8 to 31 fermions held together by an exponential well

N identical fermions move in the three-dimensional continuum at zero total momentum, with H = Σpᵢ²/2m + Σv(rᵢⱼ) over all pairs and v(r) = −4 exp(−r). Units are ħ = m = 1. They have four spin states. Bound the bottom E of the spectrum when these hold 2 + 2 + 2 + 2, 4 + 4 + 2 + 2, 10 + 9 + 6 + 4 or 11 + 8 + 6 + 6 particles.

Bounds are rounded outwards (lower ones down, upper ones up), with each boson energy in the summary rounded up. Gaps come from the printed numbers.

Pairs. At zero total momentum H is the sum over pairs of ap² + v with a = 2/N (Hall–Post), so an even pair is above that operator's lowest even level, and an odd pair above its lowest odd one (0 if there is none). Even pairs outnumber odd ones by at most Σ(column − row) over the Young diagram whose columns are the spin populations.
Stars. H is also half the sum, over each choice of a central particle, of the others moving independently around it in ap² + v with a = 1/(N − 1) (Lévy-Leblond). They must fill its levels by Pauli's rule. Let Fₙ be the sum of the lowest n states; labels such as 1p count the levels within a partial wave. A spin state with n particles then contributes [(N − n)Fₙ + nFₙ₋₁]/2.
Upper bounds come from determinants of oscillator orbitals, the lowest being exp(−r²/2s), filled in the order x, y, z, xx, xy, xz, yy, …. With Q quanta, their internal kinetic energy is (Q + (3/2)(N − 1))/2s, and their potential energy is a sum of Talmi integrals Iₖ, the means of v in the densities r²ᵏ exp(−r²/2s). As v is concave in r², any tangent α + λr² lies above it, and that solvable problem bounds E from the same side (envelope theory).

N = 2 + 2 + 2 + 2. At a = 1/4 the even and odd levels are at least −1.181 and −0.400. The diagram gives 8, so at least 10 of the 28 pairs are odd, and E ≥ 18 × (−1.181) + 10 × (−0.400) ≥ −25.26. At a = 1/7 the lowest states are at or above −1.538 (1s) and −0.770 (1p ×3), so E ≥ 12 F₂ + 4 F₁ = 12 × (−2.308) + 4 × (−1.538) ≥ −33.85. The determinant has Q = 4 and ⟨H⟩ = 7.25/s + (33/2)I₀ + 7I₁ + (9/2)I₂. At s = 0.39, I₀, I₁, … ≈ −1.6037, −1.1562, −0.88843, so ⟨H⟩ ≈ 18.59 − 38.55 and E ≤ −19.96. The tangent at r = 1.22 has α ≈ −1.9013 and λ ≈ 0.48398, so E ≤ 28α + 14.5√(16λ) ≤ −12.88.

N = 4 + 4 + 2 + 2. At a = 1/6 the even and odd levels are at least −1.441 and −0.665. The diagram gives 0, so at least 33 of the 66 pairs are odd, and E ≥ 33 × (−1.441) + 33 × (−0.665) ≥ −69.50. At a = 1/11 the lowest states are at or above −1.810 (1s) and −1.079 (1p ×3), so E ≥ 8 F₄ + 4 F₃ + 10 F₂ + 2 F₁ = 8 × (−5.047) + 4 × (−3.968) + 10 × (−2.889) + 2 × (−1.810) ≥ −88.76. The determinant has Q = 8 and ⟨H⟩ = 12.25/s + (55/2)I₀ + 29I₁ + (19/2)I₂. At s = 0.273, I₀, I₁, … ≈ −1.842, −1.400, −1.123, so ⟨H⟩ ≈ 44.87 − 101.92 and E ≤ −57.05. The tangent at r = 1.06 has α ≈ −2.1203 and λ ≈ 0.65369, so E ≤ 66α + 24.5√(24λ) ≤ −42.89.

N = 10 + 9 + 6 + 4. At a = 2/29 the even and odd levels are at least −1.966 and −1.266. The diagram gives −69, so on average at least 237.5 of the 406 pairs are odd, and E ≥ 168.5 × (−1.966) + 237.5 × (−1.266) ≥ −632.0. At a = 1/28 the lowest states are at or above −2.307 (1s), −1.689 (1p ×3), −1.356 (2s) and −1.217 (1d ×5), so E ≥ 9.5 F₁₀ + 15 F₉ + 4.5 F₈ + 11.5 F₆ + 3 F₅ + 12.5 F₄ + 2 F₃ = 9.5 × (−14.815) + 15 × (−13.598) + 4.5 × (−12.381) + 11.5 × (−9.947) + 3 × (−8.730) + 12.5 × (−7.374) + 2 × (−5.685) ≥ −644.6. The determinant has Q = 38 and ⟨H⟩ = 40/s + (6683/64)I₀ + (2861/16)I₁ + (561/32)I₂ + (1341/16)I₃ + (1371/64)I₄. At s = 0.146, I₀, I₁, … ≈ −2.2441, −1.8345, −1.5604, −1.3580, −1.2001, so ⟨H⟩ ≈ 274.0 − 729.2 and E ≤ −455.2. The tangent at r = 0.878 has α ≈ −2.3923 and λ ≈ 0.94673, so E ≤ 406α + 80√(58λ) ≤ −378.4.

N = 11 + 8 + 6 + 6. At a = 2/31 the even and odd levels are at least −2.003 and −1.310. The diagram gives −75, so at least 270 of the 465 pairs are odd, and E ≥ 195 × (−2.003) + 270 × (−1.310) ≥ −744.3. At a = 1/30 the lowest states are at or above −2.341 (1s), −1.731 (1p ×3), −1.400 (2s), −1.264 (1d ×5) and −1.034 (2p ×3), so E ≥ 10 F₁₁ + 5.5 F₁₀ + 11.5 F₈ + 4 F₇ + 25 F₆ + 6 F₅ = 10 × (−16.288) + 5.5 × (−15.254) + 11.5 × (−12.726) + 4 × (−11.462) + 25 × (−10.198) + 6 × (−8.934) ≥ −747.6. The determinant has Q = 43 and ⟨H⟩ = 44/s + (7559/64)I₀ + (12899/64)I₁ + (329/32)I₂ + (3625/32)I₃ + (279/64)I₄ + (1115/64)I₅. At s = 0.141, I₀, I₁, … ≈ −2.2654, −1.8583, −1.5851, −1.3827, −1.2246, −1.0965, so ⟨H⟩ ≈ 312.1 − 839.5 and E ≤ −527.4. The tangent at r = 0.872 has α ≈ −2.40165 and λ ≈ 0.958978, so E ≤ 465α + 88√(62λ) ≤ −438.2.

Summary. The first bound puts every pair in the even level. The gap is between the best lower bound and the upper one, relative to the size of the lower bound.
N | no Pauli rule | parity | stars | upper bound | gap
2 + 2 + 2 + 2 | −33.07 | −25.26 | −33.85 | −19.96 | 21% (parity)
4 + 4 + 2 + 2 | −95.11 | −69.50 | −88.76 | −57.05 | 18% (parity)
10 + 9 + 6 + 4 | −798.2 | −632.0 | −644.6 | −455.2 | 28% (parity)
11 + 8 + 6 + 6 | −931.4 | −744.3 | −747.6 | −527.4 | 29% (parity)
Subtracting the energy of a Gaussian state of as many bosons proves that antisymmetry costs at least −25.26 + 32.36 = 7.10 for N = 8, −69.50 + 93.79 = 24.29 for N = 12, −632.0 + 793.0 = 161.0 for N = 29 and −744.3 + 925.4 = 181.1 for N = 31.